Three-spin clusters in a Heisenberg magnet on a triangular prism

Site i has spin sᵢ and spin vector Sᵢ (ħ = 1). Enclose the lowest eigenvalue E₀ of
  (a) H = 4S₁·S₂ + 4S₁·S₃ + S₁·S₄ + 4S₂·S₃ + S₂·S₅ + S₃·S₆ + 4S₄·S₅ + 4S₄·S₆ + 4S₅·S₆, with all spins 1/2
  (b) H = S₁·S₂ + S₁·S₃ + 2S₁·S₄ + S₂·S₃ + 2S₂·S₅ + 2S₃·S₆ + S₄·S₅ + S₄·S₆ + S₅·S₆, with all spins 1/2
  (c) H = S₁·S₂ + S₁·S₃ + S₁·S₄ + S₂·S₃ + S₂·S₅ + S₃·S₆ + S₄·S₅ + S₄·S₆ + S₅·S₆, with all spins 1/2

Bounds are rounded outwards (lower ones down, upper ones up). Percentages come from the rounded numbers as printed.

(a) Giving each term its own lowest eigenvalue, E₀ ≥ −81/4. On the doublets of three spins ½, the swaps 2Sᵢ·Sⱼ + ½ act as reflections in mirrors 60° apart. So a cluster with couplings u, v, w has the levels −(u + v + w)/4 ± R/2, with R² = u² + v² + w² − uv − uw − vw, and a quartet at (u + v + w)/4. Split H into these parts:
  (7/2)S₁·S₂ + (7/2)S₁·S₃ + (7/2)S₂·S₃ has R² = 49/4 + 49/4 + 49/4 − 49/4 − 49/4 − 49/4 = 0, minimum −21/8
  (1/2)S₁·S₂ + S₁·S₄ has R² = 1/4 + 1 − 1/2 = 3/4, minimum −3/8 − √3/4
  (1/2)S₁·S₃ + S₃·S₆ has R² = 3/4, minimum −3/8 − √3/4
  (1/2)S₂·S₃ + S₂·S₅ has R² = 3/4, minimum −3/8 − √3/4
  4S₄·S₅ + 4S₄·S₆ + 4S₅·S₆ has R² = 16 + 16 + 16 − 16 − 16 − 16 = 0, minimum −3
The shared terms add up: 7/2 + 1/2 = 4 for S₁·S₂, S₁·S₃, S₂·S₃. So E₀ ≥ −27/4 − 3√3/4 ≥ −8.0491.

For an upper bound, take a + b + c, where a = (1,2)(3,6)(4,5), b = (1,3)(2,5)(4,6), c = (1,4)(2,3)(5,6) are products of singlets (↑↓ − ↓↑)/√2. Between two of them, Sᵢ·Sⱼ is −3/4 or 3/4 times the overlap if their bonds link i to j in an odd or even number of steps, and otherwise 0. So
  ⟨a|H|a⟩ = (3/4)(−4 − 1 − 4) = −27/4
  ⟨a|b⟩ = 1/4, ⟨a|H|b⟩ = (3/16)(−4 − 4 − 1 + 4 − 1 − 1 − 4 − 4 + 4) = −33/16
  ⟨a|c⟩ = 1/4, ⟨a|H|c⟩ = (3/16)(−4 + 4 − 1 − 4 − 1 − 1 − 4 + 4 − 4) = −33/16
  ⟨b|H|b⟩ = (3/4)(−4 − 1 − 4) = −27/4
  ⟨b|c⟩ = 1/4, ⟨b|H|c⟩ = (3/16)(4 − 4 − 1 − 4 − 1 − 1 + 4 − 4 − 4) = −33/16
  ⟨c|H|c⟩ = (3/4)(−1 − 4 − 4) = −27/4
and ⟨H⟩ = [−27/4 + 2·(−33/16) + 2·(−33/16) − 27/4 + 2·(−33/16) − 27/4]/[1 + 2·(1/4) + 2·(1/4) + 1 + 2·(1/4) + 1] = −29/4 = −7.25.

Hence −8.0491 ≤ E₀ ≤ −7.25, a gap of 11% of the trial energy's depth below the spectrum's mean (at 0). Numerically (uncertified) E₀ ≈ −7.3328, so the lower bound has 90% of the slack.

(b) Term by term, E₀ ≥ −9. Split H into these parts:
  S₁·S₂ + 2S₁·S₄ has R² = 1 + 4 − 2 = 3, minimum −3/4 − √3/2
  S₁·S₃ + 2S₃·S₆ has R² = 3, minimum −3/4 − √3/2
  S₂·S₃ + 2S₂·S₅ has R² = 3, minimum −3/4 − √3/2
  S₄·S₅ + S₄·S₆ + S₅·S₆ has R² = 1 + 1 + 1 − 1 − 1 − 1 = 0, minimum −3/4
So E₀ ≥ −3 − 3√3/2 ≥ −5.5981.

For an upper bound, take 5a − b − c, where a = (1,4)(2,5)(3,6), b = (1,5)(2,6)(3,4), c = (1,6)(2,4)(3,5). So
  ⟨a|H|a⟩ = (3/4)(−2 − 2 − 2) = −9/2
  ⟨a|b⟩ = 1/4, ⟨a|H|b⟩ = (3/16)(1 + 1 − 2 + 1 − 2 − 2 + 1 + 1 + 1) = 0
  ⟨a|c⟩ = 1/4, ⟨a|H|c⟩ = (3/16)(1 + 1 − 2 + 1 − 2 − 2 + 1 + 1 + 1) = 0
  ⟨b|H|b⟩ = (3/4)(0) = 0
  ⟨b|c⟩ = 1/4, ⟨b|H|c⟩ = (3/16)(1 + 1 − 2 + 1 − 2 − 2 + 1 + 1 + 1) = 0
  ⟨c|H|c⟩ = (3/4)(0) = 0
and ⟨H⟩ = [25·(−9/2)]/[25 − 10·(1/4) − 10·(1/4) + 1 + 2·(1/4) + 1] = −5.

Hence −5.5981 ≤ E₀ ≤ −5, a gap of 12% of the trial energy's depth below the spectrum's mean (at 0). Numerically E₀ ≈ −5.0000, so the lower bound has all of the slack.

(c) Term by term, E₀ ≥ −27/4. Split H into these parts:
  (1/2)S₁·S₂ + (1/2)S₁·S₃ + (1/2)S₂·S₃ has R² = 1/4 + 1/4 + 1/4 − 1/4 − 1/4 − 1/4 = 0, minimum −3/8
  (1/2)S₁·S₂ + S₁·S₄ has R² = 1/4 + 1 − 1/2 = 3/4, minimum −3/8 − √3/4
  (1/2)S₁·S₃ + S₃·S₆ has R² = 3/4, minimum −3/8 − √3/4
  (1/2)S₂·S₃ + S₂·S₅ has R² = 3/4, minimum −3/8 − √3/4
  S₄·S₅ + S₄·S₆ + S₅·S₆ has R² = 0, minimum −3/4
Here 1/2 + 1/2 = 1 for S₁·S₂, S₁·S₃, S₂·S₃. So E₀ ≥ −9/4 − 3√3/4 ≥ −3.5491.

For an upper bound, take 3a + 4b + 3c + 3d, where a = (1,2)(3,6)(4,5), b = (1,4)(2,5)(3,6), c = (1,3)(2,5)(4,6), d = (1,4)(2,3)(5,6). So
  ⟨a|H|a⟩ = (3/4)(−1 − 1 − 1) = −9/4
  ⟨a|b⟩ = 1/2, ⟨a|H|b⟩ = (3/8)(−1 − 1 − 1 − 1 − 1) = −15/8
  ⟨a|c⟩ = 1/4, ⟨a|H|c⟩ = (3/16)(−1 − 1 − 1 + 1 − 1 − 1 − 1 − 1 + 1) = −15/16
  ⟨a|d⟩ = 1/4, ⟨a|H|d⟩ = (3/16)(−1 + 1 − 1 − 1 − 1 − 1 − 1 + 1 − 1) = −15/16
  ⟨b|H|b⟩ = (3/4)(−1 − 1 − 1) = −9/4
  ⟨b|c⟩ = 1/2, ⟨b|H|c⟩ = (3/8)(−1 − 1 − 1 − 1 − 1) = −15/8
  ⟨b|d⟩ = 1/2, ⟨b|H|d⟩ = (3/8)(−1 − 1 − 1 − 1 − 1) = −15/8
  ⟨c|H|c⟩ = (3/4)(−1 − 1 − 1) = −9/4
  ⟨c|d⟩ = 1/4, ⟨c|H|d⟩ = (3/16)(1 − 1 − 1 − 1 − 1 − 1 + 1 − 1 − 1) = −15/16
  ⟨d|H|d⟩ = (3/4)(−1 − 1 − 1) = −9/4
and ⟨H⟩ = [9·(−9/4) + 24·(−15/8) + 18·(−15/16) + 18·(−15/16) + 16·(−9/4) + 24·(−15/8) + 24·(−15/8) + 9·(−9/4) + 18·(−15/16) + 9·(−9/4)]/[9 + 24·(1/2) + 18·(1/4) + 18·(1/4) + 16 + 24·(1/2) + 24·(1/2) + 9 + 18·(1/4) + 9] = −2259/740 ≤ −3.0527.

Hence −3.5491 ≤ E₀ ≤ −3.0527, a gap of 16% of the trial energy's depth below the spectrum's mean (at 0). Numerically E₀ ≈ −3.0528, so the lower bound has over 99% of the slack.